Sums of squares for a spin-½ chain with XZ and X terms

Each site n ∈ ℤ has a spin ½, with Pauli matrices Xₙ, Yₙ, Zₙ, and

H = Σₙ [XₙZₙ₊₁ + 0.75 Xₙ].

Bound the ground-state energy per site, e, by writing H as a constant plus squares.

Bounds are rounded outwards (lower ones down, upper ones up), but values after ≈ are rounded to the nearest. Gaps come from the printed numbers, unless stated otherwise.

Term by term, e ≥ −1.75. Anticommuting terms do better: (X₁Z₂ + 0.75X₂)² = 1.5625, so e ≥ −1.25.

A square A†A has a nonnegative mean, and a Pauli string's lies in [−1, 1]. Write ≃ for equality once summed over translates.
A = 9 − 2iX₁Y₂ + 8iX₂Y₃ + 12X₂Z₃ + 3X₃Z₄ has A†A = 302 + 192X₃ + 216X₂Z₃ + 54X₃Z₄ + 48X₁Z₂Z₃ − 48X₂Z₃Z₄ ≃ 302 + 192X₁ + 270X₁Z₂.
The summand of H is then ≃ (1/270) A†A − 151/135 + (7/180) X₁, so e ≥ −151/135 − 7/180 = −125/108 ≈ −1.1574.

Matrix-product states of bond dimension χ give e ≤ −1.13615 (χ = 2) and −1.136268 (χ = 4 to 32). The best product state found has −1.085776, which puts the correlation energy at about 0.050492. Gaps to −1.136268 below are fractions of that.

A semidefinite program finds the best squares built from all strings, of limited length, in a window of sites, with leftover terms of H bounded by their size:

most factors | most sites spanned | window | strings | e ≥ | gap | time
1 | 1 | 4 | 13 | −1.212 | 150% | 0.02 s
1 | 1 | 12 | 37 | −1.208 | 142% | 0.04 s
2 | 2 | 4 | 40 | −1.1383 | 4.0% | 0.04 s
2 | 2 | 10 | 112 | −1.13641 | 0.28% | 0.5 s
2 | 3 | 6 | 100 | −1.13639 | 0.24% | 0.3 s
3 | 3 | 4 | 112 | −1.1383 | 4.0% | 0.2 s
3 | 3 | 6 | 208 | −1.13638 | 0.22% | 3 s
2 | 3 | 10 | 184 | −1.136285 | 0.034% | 3 s

So −1.136285 ≤ e ≤ −1.136268. The lower bound comes from the row (2, 3, 10), by a separate certificate that is not printed. The row (2, 3, 6) falls from −1.13639 to −1.13641 when the squares may not use Yₙ anywhere, −1.13641 without Zₙ and −1.13640 without Xₙ. Dropping ZₙZₙ₊₁, YₙZₙ₊₁, the identity, XₙZₙ₊₁ or XₙYₙ₊₁ alone widens its unrounded gap by under 11%. Other strings, which it uses no more than these, were not tested.

uncertified mean | best row's optimum | trial state
XₙZₙ₊₁ | −0.550 | −0.550
Xₙ | −0.782 | −0.782